Relaxation rate of a facilitated spin chain with a softened constraint

In equilibrium the sites of an infinite chain independently hold 0 or 1, with probabilities 1/4 and 3/4. Site i is redrawn at rate 1 if at least one of the sets {i − 1, i + 2}, {i − 1, i + 3} and {i + 2, i + 3} holds only 1's, and at rate 1/20 otherwise. Bound the generator's gap Δ.

All bounds are rounded outwards (lower ones down, upper ones up). The percentage width comes from the printed bounds, as does the percentage after “at least”, which is rounded down.

Minus the generator is H = Σhᵢ, where hᵢ = g(1 − average over site i), and the rate g depends on the context, which is written with a dot for that site. Comparison with independent sites gives Δ ≥ 1/20.

On 2 free sites (in parentheses) between fixed ones, the nonzero blocks of H are
0(00,01,10,11)000 (and 2 more with this spectrum): [[6,−3,−3,0], [−1,4,0,−3], [−1,0,4,−3], [0,−1,−1,2]]/80, eigenvalues 0, 1/20 (×2), 1/10
0(00,01,10,11)001 (and 3 more with this spectrum): [[6,−3,−3,0], [−1,4,0,−3], [−1,0,61,−60], [0,−1,−20,21]]/80, characteristic polynomial x(20x − 1)(1600x² − 1760x + 141), eigenvalues 0, 1/20, (22 − 7√7)/40, (22 + 7√7)/40
0(00,01,10,11)011 (and 1 more with this spectrum): [[63,−60,−3,0], [−20,23,0,−3], [−1,0,61,−60], [0,−1,−20,21]]/80, eigenvalues 0, 1/20, 1, 21/20
0(00,01,10,11)110 (and 3 more with this spectrum): [[63,−3,−60,0], [−1,61,0,−60], [−20,0,80,−60], [0,−20,−20,40]]/80, characteristic polynomial x(x − 1)(80x² − 164x + 65), eigenvalues 0, (41 − √381)/40, 1, (41 + √381)/40
0(00,01,10,11)111 (and 2 more with this spectrum): [[6,−3,−3,0], [−1,4,0,−3], [−1,0,4,−3], [0,−1,−1,2]]/4, eigenvalues 0, 1 (×2), 2

On 3 free sites, the slowest blocks of H are
0(000,001,010,011,100,101,110,111)000: [[9,−3,−3,0,−3,0,0,0], [−1,7,0,−3,0,−3,0,0], [−1,0,7,−3,0,0,−3,0], [0,−1,−1,5,0,0,0,−3], [−1,0,0,0,7,−3,−3,0], [0,−1,0,0,−1,5,0,−3], [0,0,−1,0,−1,0,5,−3], [0,0,0,−1,0,−1,−1,3]]/80, eigenvalues 0, 1/20 (×3), 1/10 (×3), 3/20
0(000,001,010,011,100,101,110,111)001 (and 1 more with this spectrum): [[9,−3,−3,0,−3,0,0,0], [−1,7,0,−3,0,−3,0,0], [−1,0,64,−60,0,0,−3,0], [0,−1,−20,24,0,0,0,−3], [−1,0,0,0,7,−3,−3,0], [0,−1,0,0,−1,5,0,−3], [0,0,−1,0,−1,0,62,−60], [0,0,0,−1,0,−1,−20,22]]/80, characteristic polynomial x(20x − 1)²(10x − 1)(1600x² − 1760x + 141)(1600x² − 1920x + 233), eigenvalues 0, 1/20 (×2), (22 − 7√7)/40, 1/10, (24 − 7√7)/40, …

Upper bounds. A test function Σₓe^(ikx)uₓ gives Δ ≤ f/S, its Dirichlet form over its variance, per site. Below, [w] is 1 where the string w occurs and 0 elsewhere. For u = [0000] at k = 0, f sums probability × rate × |change|² over one direction of each move that contributes: 000(1→0)000 3/16384 × 1/80 × 16; 000(1→0)001 9/16384 × 1/80 × 9; 000(1→0)010 9/16384 × 1/80 × 4; 000(1→0)011 27/16384 × 1/4 × 4; 000(1→0)10 9/4096 × 1/80 × 1; 000(1→0)110 27/16384 × 1/80 × 1; 000(1→0)111 81/16384 × 1/4 × 1; 100(1→0)000 9/16384 × 1/80 × 9; 100(1→0)001 27/16384 × 1/80 × 4; 100(1→0)010 27/16384 × 1/80 × 1; 100(1→0)011 81/16384 × 1/4 × 1; 10(1→0)000 9/4096 × 1/80 × 4; 10(1→0)001 27/4096 × 1/80 × 1; 1(1→0)000 9/1024 × 1/80 × 1. S is the Fourier sum of the covariances at all distances, and both come from unrounded values. The best few distinct bounds from each length of string, with k the best multiple of π/2 or π/3 for each u:
u | mean | covariance at distance 0, 1, … | k | S | f | Δ ≤
[0] | 1/4 | 3/16 | 0 | 3/16 | 327/2048 | 109/128
[01] | 3/16 | 39/256, −9/256 | π | 57/256 | 771/4096 | 257/304
[11] | 9/16 | 63/256, 27/256 | 0 | 117/256 | 1845/4096 | 205/208
[000] | 1/64 | 63/4096, 15/4096, 3/4096 | 0 | 99/4096 | 3987/163840 | 443/440
[101] | 9/64 | 495/4096, −81/4096, 27/4096 | π | 711/4096 | 5337/32768 | 593/632
[0000] | 1/256 | 255/65536, 63/65536, 15/65536, 3/65536 | 0 | 417/65536 | 39/8192 | 104/139
[00000] | 1/1024 | 0.000976, 0.000243, 0.0000601, 0.0000143, … | 0 | 0.0016165 | 0.0012511 | 0.774
[000000] | 1/4096 | 0.000244, 0.0000610, 0.0000152, 3.76×10⁻⁶, … | 0 | 0.000406 | 0.000328 | 0.808
Optimizing u on 2, 3, 7, 9 sites (2, 4, 64, 256 parameters, 0.7 s) gives Δ ≤ 0.818, 0.768, 0.437, 0.422 at k = 0.

Lower bounds. Let εₘ be the least nonzero level of m consecutive terms with the worst fixed boundary. Terms more than 3 apart commute, so their products are ≥ 0, and ‖h‖ ≤ 1. Squaring the block and adding its translates, as Knabe did, then gives Δ ≥ (mεₘ − 3²)/(m − 3), which no length below makes positive. More flexibly, a semidefinite program makes Σᵢⱼhᵢhⱼ/(m − |i − j|) − γΣhᵢ/m + Y⊗1 − 1⊗Y ≥ 0 on the block, where Y acts on the excited states of m − 1 terms, within each class of strings that they connect. Over all translates Y cancels and only distant products are missing, so H² ≥ γH and Δ ≥ γ.
m | largest matrix | εₘ ≥ | that boundary | unknowns in Y | γ | seconds
4 | 16 | 1/20 | 0…000 | 448 | 0.156 | 0.2
5 | 32 | 1/20 | 0…000 | 1920 | 0.205 | 3
6 | 64 | 1/20 | 0…000 | 7936 | 0.258 | 95
7 | 128 | 0.049999 | 0…000 | – | not run | 0.2
8 | 256 | 0.049999 | 0…000 | – | not run | 0.7

What mattered at m = 5. Each version of that inequality is limited by a worst block state (uncertified), whose products at distance 0, 1, … add up to about the best γ, in units of its energy. With Y = 0 it has 59, <1, 11, 30, <1% of its energy on successive terms, whereas Y forces equal shares.
version | % of its energy in the leading contexts | products by distance | γ
Y = 0 | 0·111: 38, 1·110: 22, 0·011: 12, 1·010: 7, the rest: 21 | 0.885, −0.010, −0.289, −0.811, 0.002 | none
no products beyond distance 3 | 0·000: 27, 1·000: 17, 0·001: 16, 0·010: 11, the rest: 29 | 0.097, 0.019, 0.031, 0.016 | 0.164
full | 0·000: 26, 1·000: 18, 0·001: 17, 0·010: 12, the rest: 27 | 0.092, 0.023, 0.028, 0.025, 0.038 | 0.205

So 0.258 ≤ Δ ≤ 0.422, a width of 39% of the upper bound. The level ε₈ ≤ 0.050001, with ≈0, ≈0, ≈0, ≈0, ≈0, ≈0, 50, 50% of its energy on successive terms (averaged over its degenerate states), lies at least 80% below Δ: the ends put it inside the bulk gap.